Rydberg blockade on a 21-site patch of the maple-leaf lattice, at detuning Δ = −1

21 atoms sit on a triangular grid of spacing 1 (dots are empty):
 .   1   2   .
   .   .   3
 4   5   6   .
   7   8   9
10   .  11  12
  13  14  15
16  17  18   .
   .   .  19
 .  20  21   .
A radius of 1.3 blockades 33 pairs. No such pair may be doubly excited. In units of half the Rabi frequency, H = −Σ σˣᵢ − Δk on the allowed configurations, where k counts excited atoms and Δ = −1. Bound the lowest energy E₀.

Bounds, including those on Hψ/ψ, ⟨k⟩ and the cliques' levels, are rounded outwards (lower ones down, upper ones up). Widths come from the printed bounds.

Keeping the blockade only inside the cliques {1,2}, {3}, {4,5,7}, {6,8,9}, {10}, {11,14,15}, {12}, {13,16,17}, {18,19}, {20,21} enlarges the space, which can only lower the energy. Each clique is then a superatom whose drive grows as √size, with lowest level −(−1 + √(1 + 4×3))/2 > −1.303, −(−1 + √(1 + 4×2))/2 = −1 and −(−1 + √(1 + 4×1))/2 > −0.619, so E₀ ≥ −4×1.303 − 3×1 − 3×0.619 = −10.069.

Off-diagonal elements are ≤ 0, so E₀ ≥ min Hψ/ψ for any ψ > 0 (Barta). The N(k) configurations with k excitations leave at most F(k) atoms free to be excited. Take ψ = 0.5ᵏ. Then Hψ/ψ (last column) is lowest for an excited set that leaves the most free:
k | N | such a set | its free atoms | F | −k/0.5 + k − 0.5F ≥
0 | 1 | {} | {1…21} | 21 | −10.5
1 | 21 | {1} | {3…21} | 19 | −10.5
2 | 177 | {1,3} | {4,5,7…21} | 17 | −10.5
3 | 779 | {1,3,20} | {4,5,7…19} | 15 | −10.5
4 | 1949 | {1,3,19,20} | {4,5,7…17} | 13 | −10.5
5 | 2823 | {1,3,4,10,16} | {8,9,11,12,14,15,18,19,20,21} | 10 | −10
6 | 2317 | {1,3,4,10,16,20} | {8,9,11,12,14,15,18,19} | 8 | −10
7 | 1031 | {1,3,4,10,16,19,20} | {8,9,11,12,14,15} | 6 | −10
8 | 236 | {1,3,4,8,10,12,14,16} | {19,20,21} | 3 | −9.5
9 | 26 | {1,3,4,8,10,12,14,16,19} | {20} | 1 | −9.5
10 | 1 | {1,3,4,8,10,12,14,16,19,20} | {} | 0 | −10
So this ψ gives E₀ ≥ −10.50. From above, ψ = 0.4ᵏ weights the rows by N×0.16ᵏ, mostly k = 0 (7.3%), k = 1 (24.5%), k = 2 (33.1%), k = 3 (23.3%), k = 4 (9.3%) and k = 5 (2.2%). The unrounded weights give ⟨k⟩ ≥ 2.105, so E₀ ≤ −(−1 + 2/0.4)⟨k⟩ ≤ −8.42.

Now let ψ be any function of k. Barta gives E₀ ≥ −10.39 if every ratio r(k) = ψ(k+1)/ψ(k) has F(k)r(k) ≤ 10.39 + k − k/r(k−1). Rounding each down:
  r(0) = 10.39/21 → 0.4947
  r(1) = (10.39 + 1 − 1/0.4947)/19 → 0.493
  r(2) = (10.39 + 2 − 2/0.493)/17 → 0.4901
  r(3) = (10.39 + 3 − 3/0.4901)/15 → 0.4845
  r(4) = (10.39 + 4 − 4/0.4845)/13 → 0.4718
  r(5) = (10.39 + 5 − 5/0.4718)/10 → 0.4792
  r(6) = (10.39 + 6 − 6/0.4792)/8 → 0.4836
  r(7) = (10.39 + 7 − 7/0.4836)/6 → 0.4858
  r(8) = (10.39 + 8 − 8/0.4858)/3 → 0.6407
  r(9) = (10.39 + 9 − 9/0.6407)/1 → 5.3428
and finally 10.39 + 10 − 10/5.3428 ≈ 19 ≥ 0. This is a tridiagonal eigenproblem with squared off-diagonals (k+1)F(k) = 21, 38, 51, 60, 65, 60, 56, 48, 27, 10. Rayleigh's upper bound replaces F(k) by its mean (k+1)N(k+1)/N(k), giving 21, 2²×177/21 ≈ 33.7, 3²×779/177 ≈ 39.6, 4²×1949/779 ≈ 40.0, 5²×2823/1949 ≈ 36.2, 6²×2317/2823 ≈ 29.5, 7²×1031/2317 ≈ 21.8, 8²×236/1031 ≈ 14.6, 9²×26/236 ≈ 8.92, 10²×1/26 ≈ 3.85.

Or each excited atom brings its own factor:
atoms | neighbours | factor | true occupation ≈
1, 20 | 1: {2} | 0.56 | 0.20
2, 21 | 2: {1,3} | 0.42 | 0.10
3, 19 | 3: {2,6} | 0.56 | 0.16
4, 16 | 4: {5,7} | 0.47 | 0.17
10 | 10: {7,13} | 0.62 | 0.18
12 | 12: {9,11,15} | 0.45 | 0.12
5, 17 | 5: {4,6,7,8} | 0.4 | 0.08
6, 18 | 6: {3,5,8,9} | 0.43 | 0.08
7, 13 | 7: {4,5,8,10} | 0.41 | 0.06
9, 15 | 9: {6,8,11,12} | 0.4 | 0.09
8, 14 | 8: {5,6,7,9,11} | 0.45 | 0.08
11 | 11: {8,9,12,14,15} | 0.43 | 0.06
Of the 9361 configurations, none is worse than the first of these three:
  {1,3,5,9,15,17,19,20} excited, {10} free: 8 − 4/0.56 − 4/0.4 − 0.62 ≥ −9.763
  {1,3,5,9,10,15,17,19,20} excited, none free: 9 − 4/0.56 − 4/0.4 − 1/0.62 ≥ −9.756
  {1,3,5,9,15,17} excited, {10,19,20,21} free: 6 − 2/0.56 − 4/0.4 − 0.62 − 2×0.56 − 0.42 ≥ −9.732
So E₀ ≥ −9.763, against −10.50 with one factor.

Barta's and Rayleigh's bounds, each optimized separately, with parameters counted after symmetry and widths relative to the 8.5649 that driving provably gains:
  ψ(k), from the two tridiagonal eigenvalues (10 parameters): [−10.3879, −8.4398], 23%
  a factor per excited atom (12 parameters): [−9.6914, −8.5525], 13%
  × a function of k (21 parameters, 0.3 s): [−9.2772, −8.5542], 8.4%
  × a factor per free atom (31 parameters, 0.8 s): [−8.6343, −8.5646], 0.81%
  × pair factors at distance 2 in the blockade graph (47 parameters, 3 s): [−8.5989, −8.5646], 0.40%
  eigenvector (all 9361 configurations): [−8.5650, −8.5649]

Elsewhere ψ(k) gives [−4.72, −4.35] at Δ = −4, [−14.40, −11.21] at Δ = 0, [−26.67, −22.27] at Δ = 2 and [−200.51, −200.19] at Δ = 20. For large Δ the ends approach −10Δ − 10/Δ and −10Δ − 3.85/Δ.